Raising a lower bound with batches of operators: 7 electrons in 6 orbitals of CoCO

CoCO. It lies along z. Bond lengths in Å: Co–C 1.79; C–O 1.15. We keep 7 electrons in 6 atom-centred combinations of ROHF/def2-SVP orbitals of the doublet, and freeze the other 34. They are 1 = s(Co), 2 = sp(C→Co), 3 = py(C), 4 = py(O), 5 = px(C), 6 = px(O).

Let a_p and b_p remove an up and a down electron from orbital p, and E_pq = a_p†a_q + b_p†b_q. Then H = Σ h_pq E_pq + ½ Σ (pq|rs) (E_pq E_rs − δ_qr E_ps) is defined by these rounded integrals, with h_pq = h_qp and (pq|rs) = (qp|rs) = (rs|pq). Any others are set to zero. That can drop small repulsion integrals, apart from their mean field, which we add to h. With that and the rounding, this H is only a model of the active space. Energies are in millihartree.
h11 = −1488, h22 = −3023, h33 = −2557, h44 = −3257, h55 = −2905, h66 = −3323, h12 = −297, h34 = −321, h56 = −150
(11|11) = 328, (11|22) = 285, (11|33) = 254, (11|44) = 173, (11|55) = 242, (11|66) = 168, (22|22) = 684, (22|33) = 495, (22|44) = 314, (22|55) = 573, (22|66) = 314, (33|33) = 453, (33|44) = 324, (33|55) = 471, (33|66) = 317, (44|44) = 750, (44|55) = 374, (44|66) = 708, (55|55) = 631, (55|66) = 388, (66|66) = 825
(12|12) = 11, (13|13) = 16, (14|14) = 2, (15|15) = 4, (23|23) = 72, (24|24) = 2, (25|25) = 83, (26|26) = 2, (34|34) = 11, (35|35) = 24, (45|45) = 2, (46|46) = 39, (56|56) = 7
(11|12) = −2, (11|34) = −13, (11|56) = −6, (22|12) = 30, (22|34) = 9, (22|56) = −17, (33|12) = 22, (33|34) = 17, (33|56) = −4, (44|12) = 15, (44|34) = 43, (44|56) = −9, (55|12) = 23, (55|34) = 28, (55|56) = −4, (66|12) = 15, (66|34) = 41, (66|56) = −12
(13|14) = −5, (13|23) = 16, (13|24) = −2, (14|23) = −3, (15|25) = 8, (23|24) = −5, (25|26) = −10, (34|56) = 3, (35|45) = 2, (35|46) = 4, (36|46) = 2

E₀ is the lowest energy of this finite-basis H for 7 electrons with total spin 1/2. ⟨H⟩ is linear in the moments γ_pq = ⟨E_pq⟩ and Γ(pq|rs) = ⟨E_pq E_rs⟩ − δ_qr γ_ps, the spin-free one- and two-electron reduced density matrices (RDMs). As H is real, we can take the state to be real, with γ_pq = γ_qp and Γ(pq|rs) = Γ(rs|pq) = Γ(qp|sr). Minimizing ⟨H⟩ over all values of the moments that meet a chosen set of necessary conditions is a semidefinite program, and gives a lower bound (the variational 2-RDM method, or bootstrap).

Our operators are the excitations E_pq, the triplet excitations M_pq = √6 b_p†a_q, the singlet pairs S_pq = b_q a_p + b_p a_q, the triplet pairs T_pq = √6 a_q a_p, the hole pairs S† and T†, and c_p = √2 a_p and c†. The square roots only clear fractions. Averaging a state over all directions of its spin leaves γ and Γ unchanged, so we always do so, for trial states too. Then γ and Γ determine the averages of our operators' products.

The N-representability conditions that we impose are:
- Sum rules, two for the number of electrons and one for the total spin: Σ γ_pp = 7, Σ_r Γ(pq|rr) = 6γ_pq and Σ Γ(pq|qp) = −12.
- Box bounds: 0 ≤ γ_pp ≤ 2, 0 ≤ Γ(pp|qq) ≤ 4, and any other γ is within ±1 and Γ within ±2.
- ⟨A†A⟩ ≥ 0 for each single operator A above.
- The square O†O has ⟨O†O⟩ ≥ 0 for every real combination O of the operators in a chosen basis, so that their moment matrix ⟨A†B⟩ is positive semidefinite. It has a block for each type of operator, and the constant 1 counts as type E. Complete blocks give the P (S, T), Q (S†, T†) and G (E, M) conditions.

This H is small enough to diagonalize, so we do that first. To make a trial state, we take the main kets of the exact lowest state, and optimize and round their amplitudes. This trial state, which we don't normalize, gives an upper bound. In its kets, pq creates the singlet pair a_p†b_q† + a_q†b_p†, pp creates a_p†b_p†, and a lone p creates a_p†.
ψ = 100|22 44 66 3⟩ + 90|22 44 56 3⟩ − 77|22 33 66 4⟩ + 48|12 44 66 3⟩ + 47|12 44 56 3⟩ − 41|22 33 56 4⟩ − 40|12 33 66 4⟩ + 37|22 44 55 3⟩ − 25|12 33 56 4⟩ + 23|12 44 55 3⟩ + 19|11 44 56 3⟩ + 17|11 44 66 3⟩ − 15|11 33 66 4⟩ − 12|22 33 55 4⟩ − 10|11 33 56 4⟩ + 10|11 44 55 3⟩ − 9|44 55 66 3⟩ − 8|12 33 55 4⟩ + 7|33 55 66 4⟩ − 4|11 33 55 4⟩ + 4|22 35 44 6⟩ + 3|13 26 44 5⟩ + 3|15 36 44 2⟩
Its energy is U ≈ −12727.718, and its correlation energy, counted from the determinant of its most occupied natural orbitals, is 43. The orbitals hold 0.41, 1.59, 1.27, 1.73, 0.64 and 1.37 electrons, each rounded separately. By the gap we mean U minus the lower bound, and by a gain or loss a rise or fall of the lower bound. We also solve with complete blocks beforehand, and use that bound and E₀ to judge our progress and decide when to stop.

We start with these operators in the basis:
Complete blocks: S†, T†
The bound is then −13030.

For a large molecule, one solve for each operator is too slow, so here we add batches of up to 7. A candidate is an operator or small group that would give its block a negative eigenvalue at the minimizer, and its square is that of the lowest eigenvector. In each round we shortlist up to 80 candidates, by cheap estimates that use ψ. Choices are made before rounding, and ties or very near ties are broken arbitrarily. Gains, losses and computed bounds follow from the rounded gaps, so a very small gain or loss shows as zero. Moments, matrix entries, weights and other diagnostics are each rounded from unrounded values, so they can disagree in the last digits, or show as zero when small. Numbers are computed in floating point unless they are called proved. Proved bounds are rounded outwards, and the windows between them come from the printed numbers, as do percentages. By the minimizer we mean the optimal moments, taken near their analytic centre if they aren't unique.

If a square averages to −v at the minimizer, forcing it up to zero should raise the bound by about kv²/2, where k is its stiffness. A new operator often gains more than that, since it allows other squares too. One extra solve gives the stiffness of every square: 1/k = gᵀ(∇²Φ)⁻¹g, where g is the gradient of that average with respect to the independent moments, and Φ = −μ Σ log det is the interior-point solver's barrier, summed over the blocks and scalar inequalities, at the central path's point with μ = gap/200.

Candidates can overlap, if they push the minimizer the same way. With C_ij = g_iᵀ(∇²Φ)⁻¹g_j, the overlap of two is C_ij/√(C_ii C_jj), and a batch's joint estimate is the maximum of w·v − wᵀCw/2 over weights w ≥ 0. We fill batches in several ways: by violation per operator, by estimate per operator, by whatever adds most to the joint estimate per operator, and by estimate within each of the two most promising blocks, if that gives a full batch that is new. To offset the factors √6, we divide the violations in blocks M, T and T† by 3 before comparing them. We then solve again for each batch and keep the best. The gains of single candidates and pairs are shown only for comparison, and the pairs are mostly those with the lowest and highest overlaps.

The dual solution is a certificate: it writes ⟨H⟩ as the bound plus nonnegative terms, such as weighted squares. A term's slack is its value in ψ, so the slacks add up to the gap and show where the bound, or ψ, falls short. In a tight certificate, an operator's square can therefore have a large weight only if the operator nearly annihilates ψ. A certificate's split into squares isn't unique, so squares that we quote in different places can come from different splits.

Round 1. The gap is 302.
The candidates in any of the batches:
add | lowest eigenvector of the enlarged matrix | eigenvalue −v | eigenvector's square in ψ | k | kv²/2 | gain
E11, E12, E65, E66 | 0.5 E65 − 0.5 E66 + 0.5 E11 − 0.5 E12 | −2.4 | 0.27 | 92 | 265 | 138
E11, E55, E56 | 0.7 E55 − 0.5 E11 − 0.5 E56 | −1.7 | 0.16 | 140 | 202 | 89
S11, S12 | 0.7 S11 − 0.7 S12 | −1.5 | 0.12 | 120 | 135 | 61
S55, S56 | 0.7 S55 − 0.7 S56 | −1.9 | 0.19 | 52 | 94 | 42
S56, S66 | 0.7 S56 − 0.7 S66 | −1.9 | 0.07 | 72 | 130 | 69
Some pairs of them:
one | other | overlap | gain from both
E11, E12, E65, E66 | S56, S66 | 0.54 | 143
E11, E55, E56 | S55, S56 | 0.71 | 89
S11, S12 | S55, S56 | −0.04 | 110
The batches:
filled by | candidates | sum of estimates | joint estimate | gain
most violated | S55, S56; S11, S12; E11, E55, E56 | 431 | 315 | 137
highest estimates | S11, S12; E11, E12, E65, E66 | 400 | 297 | 153
best joint estimate | S11, S12; S56, S66; E11, E55, E56 | 467 | 360 | 158
We keep E11, E55, E56, S11, S12, S56 and S66. The operator E56 − 1.5 E55 takes an electron from the antibonding combination of px(O) and px(C), φ6 − 1.5φ5 (where φ_p is orbital p), which holds only 0.06 electrons. So its square averages to only 0.27 in ψ, against 1.9 for E56 alone. The new certificate has E56 in the square of E55 − 0.8 E11 − 0.41 E56, with weight 28.

Round 2. The gap is 144.3.
Terms with most slack, taking at most one from each block: the square of S22† + 0.82 S66† + 0.64 S55† + 0.59 S12† + … with weight 33 has 20; the square of T13† − 0.98 T24† − 0.58 T23† + 0.2 T14† with weight 13 has 17; the square of E55 − 0.8 E11 − 0.41 E56 with weight 28 has 7.
The candidates in any of the batches:
add | eigenvector | −v | in ψ | k | kv²/2 | gain
1 | 0.7 E11 − 0.6 E55 + 0.3 E56 − 0.3 | −0.040 | 0.16 | 1400 | 1.1 | 2.0
E12, E44, E65, E66 | 0.5 E65 + 0.5 E11 − 0.4 E66 − 0.3 E44 + … | −0.82 | 0.28 | 130 | 44 | 50.5
E21 | 0.8 E55 − 0.5 E11 − 0.4 E21 − 0.1 E56 | −0.056 | 0.13 | 810 | 1.3 | 2.3
E34 | 0.7 E55 − 0.6 E11 − 0.3 E56 + 0.2 E34 | −0.037 | 0.14 | 1200 | 0.8 | 1.6
E44, E65, E66 | 0.5 E65 + 0.5 E11 − 0.5 E66 − 0.4 E44 + … | −0.66 | 0.37 | 140 | 30 | 38.0
M33, M34 | 0.7 M33 − 0.7 M34 | −1.6 | 2.2 | 3.2 | 4.1 | 3.1
S22 | 0.5 S12 − 0.5 S66 + 0.5 S56 − 0.3 S22 + … | −0.095 | 0.056 | 220 | 1.0 | 1.8
S33 | 0.6 S11 + 0.4 S33 − 0.4 S12 − 0.4 S56 + … | −0.65 | 0.24 | 29 | 6.1 | 6.8
S34 | 0.6 S11 − 0.5 S34 − 0.4 S12 − 0.4 S56 + … | −0.73 | 0.26 | 28 | 7.5 | 6.9
S44 | 0.6 S11 − 0.4 S12 + 0.4 S66 + 0.2 S44 + … | −0.079 | 0.21 | 550 | 1.7 | 2.5
Some pairs of them:
one | other | overlap | gain from both
E21 | M33, M34 | −0.47 | 8.8
E44, E65, E66 | S33 | 0.00 | 41.1
S33 | S34 | 0.84 | 7.1
S34 | S44 | 0.60 | 7.1
The batches:
filled by | candidates | sum of estimates | joint estimate | gain
most violated | S34; S33; M33, M34; E44, E65, E66 | 47.7 | 37 | 42.2
highest estimates | E12, E44, E65, E66; S34; S33; S44 | 59.3 | 52 | 53.8
best joint estimate | E12, E44, E65, E66; S34; E21; S22 | 53.8 | 58 | 65.9
block E only | E12, E44, E65, E66; E21; 1; E34 | 47.2 | 49 | 94.7
We keep the constant, E12, E21, E34, E44, E65 and E66.

Round 3. The gap is 49.6.
Terms with most slack: the square of S22† + 0.33 S55† + 0.27 S33† + 0.22 S12† + … with weight 62 has 14; the square of T25† − 0.45 T16† + 0.44 T15† − 0.21 T26† with weight 31 has 5; the square of E66 + 0.91 E44 + 0.88 E11 − 3.07 + … with weight 62 has 4.1.
The candidates in any of the batches:
add | eigenvector | −v | in ψ | k | kv²/2 | gain
E25, E51, E52 | 0.6 E25 − 0.6 E51 + 0.4 E52 | −0.70 | 0.064 | 27 | 6.6 | 4.2
E33 | 0.7 E11 − 0.4 E12 + 0.3 E33 − 0.3 E44 + … | −0.017 | 0.028 | 2400 | 0.3 | 0.5
E35, E36 | 0.8 E35 − 0.5 E36 | −0.32 | 0.020 | 38 | 1.9 | 2.3
E43 | 0.4 E66 + 0.3 E44 − 0.2 E43 − 0.8 + … | −0.0080 | 0.0045 | 25000 | 0.8 | 5.4
M25, M51, M52 | 0.7 M25 + 0.7 M51 − 0.4 M52 | −1.1 | 0.21 | 8.2 | 5.0 | 2.2
M55, M65 | 0.9 M65 + 0.3 M55 | −0.22 | 0.015 | 160 | 3.9 | 3.7
M61, M62 | 0.9 M61 − 0.5 M62 | −0.59 | 0.008 | 23 | 4.0 | 3.4
S22 | 0.6 S56 + 0.5 S12 − 0.4 S66 − 0.4 S22 + … | −0.24 | 0.034 | 65 | 1.9 | 1.4
S33 | 0.7 S11 + 0.5 S33 − 0.4 S12 − 0.4 S56 + … | −0.43 | 0.25 | 21 | 1.9 | 1.8
S33, S34 | 0.6 S11 − 0.4 S34 + 0.4 S33 − 0.3 S12 + … | −0.92 | 0.090 | 13 | 5.5 | 2.8
S34 | 0.7 S11 − 0.5 S34 − 0.4 S12 − 0.3 S56 + … | −0.44 | 0.24 | 31 | 3.0 | 2.0
S55 | 0.7 S55 + 0.5 S11 − 0.4 S12 − 0.2 S56 + … | −1.1 | 0.07 | 7.8 | 4.7 | 1.8
Some pairs of them:
one | other | overlap | gain from both
E33 | E43 | −0.45 | 7.9
E33 | S55 | 0.10 | 1.9
M25, M51, M52 | S55 | 0.82 | 2.5
S33 | S34 | 0.74 | 2.8
The batches:
filled by | candidates | sum of estimates | joint estimate | gain
most violated | S55; S33, S34; S22; E25, E51, E52 | 18.7 | 17 | 11.7
highest estimates | S55; S34; E25, E51, E52; S33; S22 | 18.1 | 13 | 11.7
best joint estimate | S55; S34; M61, M62; M55, M65; S22 | 17.5 | 20 | 18.0
block M only | M61, M62; M55, M65; M25, M51, M52 | 12.9 | 15 | 13.5
block E only | E25, E51, E52; E35, E36; E43; E33 | 9.6 | 13 | 15.3
We keep M55, M61, M62, M65, S22, S34 and S55. To see why M65 and M55 go together, note that M65|22 44 55 3⟩ = −M55|22 44 56 3⟩. These kets have amplitudes 37 and 90 in ψ, so they cancel in M65 + 0.41 M55. Its square averages to 0.0095 in ψ, against 0.29 for M65 alone. The new certificate has M55 in the square of M65 + 0.38 M55, with weight 28.

Round 4. The gap is 31.6.
Terms with most slack: the square of S22† + 0.46 S12† + 0.37 S33† + 0.23 S55† + … with weight 68 has 7; the square of T25† + 0.73 T15† − 0.36 T26† − 0.05 T16† with weight 34 has 2.9.
The candidates in any of the batches:
add | eigenvector | −v | in ψ | k | kv²/2 | gain
E22 | 0.6 E11 + 0.5 E21 − 0.4 E55 − 0.3 E22 + … | −0.0070 | 0.016 | 5500 | 0.1 | 0.3
E25, E26 | 0.8 E25 − 0.6 E26 | −0.22 | 0.016 | 97 | 2.3 | 2.9
E31, E32 | 0.9 E31 − 0.5 E32 | −0.26 | 0.004 | 34 | 1.1 | 1.0
E33 | 0.8 E11 + 0.4 E21 − 0.2 E55 + 0.2 E33 + … | −0.0044 | 0.017 | 7300 | 0.1 | 0.3
E43 | 0.5 E66 − 0.4 E43 + 0.3 E44 − 0.6 + … | −0.013 | 0.011 | 3600 | 0.3 | 2.9
M11, M21, M66 | 0.5 M66 + 0.5 M55 + 0.4 M21 + 0.4 M11 + … | −0.77 | 0.080 | 13 | 3.9 | 8.8
M22 | 0.9 M65 + 0.3 M55 + 0.09 M22 | −0.0084 | 0.025 | 1500 | 0.1 | 0.1
M33 | 0.9 M65 + 0.4 M55 − 0.1 M33 | −0.028 | 0.034 | 500 | 0.2 | 0.5
M43 | 0.9 M65 + 0.4 M55 + 0.4 M43 | −0.088 | 0.085 | 110 | 0.4 | 1.1
M56 | 0.7 M55 − 0.6 M56 − 0.4 M65 | −0.16 | 0.075 | 10 | 0.1 | 0.3
S13, S23 | 0.9 S13 − 0.5 S23 | −0.38 | 0.007 | 38 | 2.7 | 1.5
S33 | 0.6 S11 + 0.4 S55 + 0.4 S33 − 0.3 S34 + … | −0.31 | 0.085 | 14 | 0.7 | 1.0
S35, S36 | 0.9 S35 − 0.4 S36 | −0.22 | 0.059 | 35 | 0.8 | 0.5
Some pairs of them:
one | other | overlap | gain from both
E22 | E33 | 0.85 | 0.3
E31, E32 | S13, S23 | 0.88 | 1.5
E33 | S13, S23 | 0.01 | 2.1
M33 | S35, S36 | −0.72 | 2.1
The batches:
filled by | candidates | sum of estimates | joint estimate | gain
most violated | S33; S13, S23; E31, E32; E25, E26 | 6.8 | 6.0 | 6.4
highest estimates | S13, S23; M11, M21, M66; E25, E26 | 8.9 | 6.7 | 9.2
best joint estimate | S13, S23; E25, E26; E33; S35, S36 | 5.9 | 11 | 8.7
block E only | E25, E26; E31, E32; E43; E22; E33 | 3.9 | 6.4 | 10.5
block M only | M11, M21, M66; M43; M33; M56; M22 | 4.7 | 5.6 | 12.7
We keep M11, M21, M22, M33, M43, M56 and M66. The operator M56 + 1.5 M66 puts an electron into the bonding combination of px(C) and px(O), φ5 + 1.5φ6, which already holds 1.95 electrons. So its square averages to only 0.28 in ψ, against 2.5 for M56 alone. The new certificate has M56 in the square of M65 − 0.77 M66 + 0.76 M21 − 0.57 M56 + …, with weight 7.8, and its cross terms with M56 supply −21 of the coefficient −24 of Γ(56|66) in ⟨H⟩.

Round 5. The gap is 18.93.
The candidates in any of the batches:
add | eigenvector | −v | in ψ | k | kv²/2 | gain
E15, E25, E26, E52 | 0.9 E25 − 0.3 E26 + 0.2 E15 + 0.2 E52 | −0.035 | 0.019 | 1300 | 0.80 | 1.22
E22 | 0.6 E55 − 0.5 E11 − 0.4 E22 + 0.3 E65 + … | −0.0043 | 0.011 | 1300 | 0.01 | 0.06
E33, E43 | 0.7 E43 + 0.4 E33 − 0.4 E66 + 0.3 E11 + … | −0.059 | 0.015 | 1100 | 1.9 | 3.94
E35, E36 | 0.9 E35 − 0.5 E36 | −0.11 | 0.021 | 45 | 0.27 | 0.24
E35, E46 | 0.8 E35 + 0.6 E46 | −0.080 | 0.010 | 88 | 0.28 | 0.24
M12 | 0.8 M22 + 0.4 M12 + 0.3 M66 + 0.2 M56 + … | −0.093 | 0.012 | 210 | 0.91 | 1.77
M15, M25 | 0.7 M25 + 0.5 M15 + 0.4 M62 − 0.3 M61 | −0.079 | 0.049 | 210 | 0.66 | 0.55
M34 | 0.5 M55 + 0.5 M21 − 0.4 M33 + 0.2 M34 + … | −0.029 | 0.18 | 50 | 0.02 | 0.14
M44 | 0.5 M55 + 0.5 M21 − 0.4 M33 − 0.2 M44 + … | −0.030 | 0.16 | 53 | 0.02 | 0.15
M51, M52 | 0.6 M62 − 0.5 M61 − 0.5 M51 + 0.4 M52 | −0.094 | 0.014 | 200 | 0.88 | 0.70
M52 | 0.8 M62 − 0.5 M61 + 0.3 M52 | −0.0084 | 0.056 | 250 | 0.01 | 0.02
S33 | 0.6 S11 + 0.4 S33 − 0.4 S12 + 0.3 S55 + … | −0.35 | 0.075 | 17 | 1.0 | 1.82
S44 | 0.6 S55 − 0.4 S12 + 0.4 S11 + 0.1 S44 + … | −0.044 | 0.083 | 230 | 0.22 | 0.53
Some pairs of them:
one | other | overlap | gain from both
E33, E43 | M52 | −0.32 | 3.94
E35, E36 | M44 | 0.76 | 0.51
E35, E36 | M52 | −0.08 | 0.26
M34 | M44 | 0.97 | 0.65
The batches:
filled by | candidates | sum of estimates | joint estimate | gain
most violated | S33; E35, E36; S44; M12; E33, E43 | 4.30 | 5.2 | 10.17
highest estimates | S33; E33, E43; M12; M51, M52; S44 | 4.91 | 5.8 | 9.97
best joint estimate | S33; M12; E33, E43; M52; E35, E46 | 4.10 | 5.8 | 10.23
block E only | E33, E43; E15, E25, E26, E52; E22 | 2.71 | 2.5 | 6.07
block M only | M12; M51, M52; M15, M25; M44; M34 | 2.49 | 2.1 | 2.81
We keep E33, E35, E43, E46, M12, M52 and S33. Note that E33|22 44 56 3⟩ = 0.5 E44|22 44 56 3⟩. So this ket of ψ is annihilated by E33 − 0.5 E44. Its square averages to 0.60 in ψ, against 1.8 for E33 alone. The new certificate has E33 in the square of E55 + 0.97 E33 − 0.78 E11 − 0.37 E44 + …, with weight 14.

Round 6. The gap is 8.70.
The candidates in any of the batches:
add | eigenvector | −v | in ψ | k | kv²/2 | gain
E31, E32 | 0.8 E31 − 0.6 E32 | −0.057 | 0.012 | 180 | 0.29 | 0.34
E36 | 0.7 E35 + 0.7 E46 + 0.05 E36 | −0.00020 | 0.0046 | 2200 | <0.01 | 0.00
E45 | 0.8 E35 + 0.5 E46 + 0.4 E45 | −0.0023 | 0.0038 | 3300 | 0.01 | 0.03
E53 | 0.8 E35 + 0.7 E46 + 0.018 E53 | −0.00026 | 0.0059 | 1800 | <0.01 | 0.00
E54 | 0.8 E35 + 0.7 E46 − 0.006 E54 | −0.000041 | 0.0055 | 1800 | <0.01 | 0.00
E63 | 0.8 E35 + 0.7 E46 − 0.015 E63 | −0.00010 | 0.0056 | 1800 | <0.01 | 0.00
M31, M41 | 0.9 M41 + 0.5 M31 | −0.025 | 0.012 | 490 | 0.15 | 0.22
M32, M41 | M41 + 0.3 M32 | −0.033 | 0.010 | 170 | 0.09 | 0.18
M34, M44 | 0.6 M44 + 0.6 M11 + 0.3 M34 − 0.3 M12 + … | −0.071 | 0.029 | 78 | 0.20 | 0.54
M44 | 0.6 M11 − 0.5 M43 + 0.4 M55 + 0.1 M44 + … | −0.0083 | 0.028 | 520 | 0.02 | 0.09
S13, S23 | 0.9 S13 − 0.5 S23 | −0.047 | 0.011 | 130 | 0.14 | 0.25
S44 | 0.5 S55 − 0.4 S56 − 0.4 S34 + 0.1 S44 + … | −0.020 | 0.020 | 200 | 0.04 | 0.10
Some pairs of them:
one | other | overlap | gain from both
E31, E32 | E45 | −0.50 | 0.44
E53 | E54 | 1.00 | 0.00
E54 | E63 | 1.00 | 0.00
E63 | M31, M41 | 0.03 | 0.22
The batches:
filled by | candidates | sum of estimates | joint estimate | gain
most violated | E31, E32; S13, S23; S44; M34, M44 | 0.67 | 0.36 | 0.68
highest estimates | E31, E32; M34, M44; M31, M41; S44 | 0.68 | 0.38 | 0.68
best joint estimate | E31, E32; E45; S44; M32, M41; M44 | 0.45 | 0.54 | 0.64
block E only | E31, E32; E45; E53; E36; E63; E54 | 0.30 | 0.46 | 0.49
We keep E31, E32, M34, M44, S13, S23 and S44. The operator E32 − 2 E31 takes an electron from the antibonding combination of sp(C→Co) and s(Co), φ2 − 2φ1, which holds only 0.008 electrons. So its square averages to only 0.019 in ψ, against 0.57 for E32 alone. The new certificate has E32 in the square of E31 − 0.69 E32, with weight 3.7.

With 42 operators added, the bound is −12735.74 and the gap is 8.02. We stop here, because none of the batches that we try next would close even a twentieth of the gap.

To judge what completing one block would gain, we can add up kv²/2 over the negative eigenvectors that it would have at the last minimizer:
block | lowest eigenvalue | Σ kv²/2 | gain
E | −0.021 | 0.44 | 1.45
M | −0.021 | 0.29 | 0.64
S | −0.016 | 0.08 | 0.14
T | 0.022 | 0 | 0.00
Completing every block, which gives all of P, Q and G, would leave a gap of 6.45. Adding the T1 and T2 conditions as well, ⟨O†O + OO†⟩ ≥ 0 for every cubic O, would leave 1.495.

The sum-of-squares certificate for the conditions that we chose, rounded to rational numbers and verified in exact arithmetic, proves E₀ ≥ −12735.74. These are some of its main squares:
weight | operator | slack
260 | E66 + 0.72 E44 − 0.5 E65 − 2.3 + … | 0.9
136 | S22† + 0.55 S12† + 0.13 S33† + 0.12 S55† + … | 0.8
88 | T46† + 0.47 T36† + 0.29 T45† + 0.2 T35† | 0.05
56 | M22 + 0.46 M12 + 0.26 M11 + 0.24 M21 + … | 0.9
50 | T45† − 0.61 T36† + 0.25 T35† | 0.1
15 | T25† + 0.86 T15† − 0.57 T26† + 0.24 T16† | 0.6
The operator E66 − 1.5 E65 takes an electron from the antibonding combination of px(O) and px(C), φ6 − 1.5φ5, which holds only 0.06 electrons. So its square averages to only 0.27 in ψ, against 2.2 for E66 alone.

With the trial state, we have proved −12735.74 ≤ E₀ ≤ −12727.71, a window of 8.03, or 19% of ψ's correlation energy. Our earlier diagonalization gave E₀ ≈ −12728.42, so the lower bound is off by 7.32 and the upper by 0.71.